Weighted Anderson clusters for a spin-(½, 1, ½, ½, 1) Heisenberg strip with five sites, one square and one pendant spin per cell

Each cell n ∈ ℤ has spins aₙ, bₙ, cₙ, dₙ and fₙ of lengths ½, 1, ½, ½ and 1 (ħ = 1), and

H = Σₙ [−1.5 (aₙ·bₙ + bₙ·dₙ + dₙ·aₙ₊₁) + aₙ·cₙ + cₙ·dₙ + cₙ·fₙ].

Bound the ground-state energy per cell, e, by sharing each coupling among its copies in a finite cluster, equally and then optimally.

Gaps and percentage ranges come from the printed, rounded bounds, and the ranges are rounded outwards (lower ends down, upper ends up).

If the translates of K add up to H, then e is at least K's lowest level. All bounds are verified and rounded outwards. On the consecutive sites a₁, b₁, c₁, d₁, f₁, a₂ (written a₁…a₂), equal shares give

K = −(3/2) (a₁·b₁ + b₁·d₁ + d₁·a₂) + a₁·c₁ + c₁·d₁ + c₁·f₁.

The sectors of K begin at −1.568 for total spin 0 (6 multiplets), −2.343 for 1 (13), −2.946 for 2 (11), −3.296 for 3 (5) and −0.875 for 4 (1). So e ≥ −3.296.

On c₁…f₂, equal shares give

K = −(3/2) (a₂·b₂ + b₂·d₂ + d₁·a₂) + a₂·c₂ + (1/2) (c₁·d₁ + c₂·d₂ + c₁·f₁ + c₂·f₂).

The lowest sectors of K begin at −2.751 for total spin ½ (43 multiplets), −3.037 for 3/2 (59), −3.246 for 5/2 (46) and −3.33903 for 7/2 (23). So e ≥ −3.340.

The lowest multiplet has ⟨c₁·d₁⟩ = −0.312 and ⟨c₂·d₂⟩ = −0.307; ⟨c₁·f₁⟩ = −0.91 and ⟨c₂·f₂⟩ = −0.74. To first order, moving part of a positive coupling to a copy with a higher mean raises the level. Optimizing and rounding gives

K = −1.5 a₂·b₂ − 1.5 b₂·d₂ + a₂·c₂ + 0.1 c₁·d₁ + 0.9 c₂·d₂ + 0.05 c₁·f₁ + 0.95 c₂·f₂ − 1.5 d₁·a₂.

The lowest sectors of K begin at −3.235 for total spin 3/2, −3.275 for 5/2, −3.293 for 7/2 and −3.173 for 9/2. So e ≥ −3.293.

Matrix-product states of bond dimension χ give e ≤ −3.2799 (χ = 2) and −3.2821 (χ = 4 to 48). For 10 of the 23 clusters tried, picked by their results, the table has the lower bound with equal shares, that level's total spin, and the bound with optimized shares. A gap is the distance to −3.2821 as a fraction of |e| ≈ 3.2821.

cluster | spins | states | equal shares | total spin | gap | optimized | gap | time
a₁…a₂ | 6 | 144 | −3.296 | 3 | 0.42% | −3.296 | 0.42% | 0.02 s
d₁…f₂ | 7 | 432 | −3.296 | degenerate | 0.42% | −3.296 | 0.42% | 0.01 s
a₁…c₂ | 8 | 864 | −3.355 | 7/2 | 2.2% | −3.296 | 0.42% | 0.07 s
b₁…d₂ | 8 | 864 | −3.528 | 7/2 | 7.5% | −3.478 | 6.0% | 0.06 s
c₁…f₂ | 8 | 864 | −3.340 | 7/2 | 1.8% | −3.293 | 0.33% | 0.05 s
d₁…a₃ | 8 | 864 | −3.294 | degenerate | 0.36% | −3.294 | 0.36% | 0.01 s
f₁…b₃ | 8 | 1296 | −3.306 | degenerate | 0.73% | −3.296 | 0.42% | 0.05 s
c₁…a₃ | 9 | 1728 | −3.352 | 4 | 2.1% | −3.2916 | 0.29% | 0.09 s
a₁…f₂ | 10 | 5184 | −3.2880 | 5 | 0.18% | −3.2843 | 0.067% | 0.3 s
a₁…a₃ | 11 | 10368 | −3.2891 | 11/2 | 0.21% | −3.2843 | 0.067% | 2 s

So −3.2843 ≤ e ≤ −3.2821. The lower bound comes from the row a₁…f₂, by a separate certificate that is not printed. The cluster b₁…d₂, which cuts a₁·b₁, a₁·c₁ on the left and c₂·f₂, d₂·a₃ on the right, leaves an optimized gap of 0.1959, which is 18 times the 0.0109 of c₁…f₂, which cuts b₁·d₁, a₁·c₁ on the left and d₂·a₃ on the right. On c₁…a₃ optimizing gains 0.0604. With the rest kept equal, reweighting cₙ·dₙ and cₙ·fₙ alone recovers 99% of the unrounded gain; dₙ·aₙ₊₁ alone, 21% (separate gains need not add up).

On a₁…f₂, the rounded shares below, listed from left to right, prove e ≥ −3.2844. This cluster's −3.2843 in the table above uses the shares before rounding. At the optimum, some state of the lowest level gives all copies of a term one mean. The means are uncertified.

term | copies' means at equal shares | new shares | common mean at the optimum | trial state
aₙ·bₙ | 0.49, 0.49 | 0.088, −1.588 | 0.493 | 0.493
bₙ·dₙ | 0.49, 0.49 | −1.588, 0.088 | 0.493 | 0.493
aₙ·cₙ | −0.33, −0.29 | 0.296, 0.704 | −0.304 | −0.302
cₙ·dₙ | −0.29, −0.33 | 0.704, 0.296 | −0.304 | −0.302
cₙ·fₙ | −0.83, −0.83 | 0.5, 0.5 | −0.839 | −0.842
dₙ·aₙ₊₁ | 0.24 | −1.5 | 0.240 | 0.238

The classical energy is −2.875, so fluctuations deepen it by 14.1 to 14.3%. Linear spin-wave theory gives −3.2536, above [−3.2843, −3.2821].

With coupling J on aₙ·bₙ, bₙ·dₙ and dₙ·aₙ₊₁, the cluster c₁…f₂ has these rounded best shares. The upper bounds use χ ≤ 16.

J | equal-share bound | shares of cₙ·dₙ | cₙ·fₙ | e ≥ | e ≤
−0.375 | −2.008 | 0, 1 | 0, 1 | −1.9338 | −1.9276
−0.75 | −2.440 | 0, 1 | 0, 1 | −2.3819 | −2.37219
−2.25 | −4.258 | 0.15, 0.85 | 0.05, 0.95 | −4.218 | −4.204
−3 | −5.184 | 0.15, 0.85 | 0.05, 0.95 | −5.148 | −5.131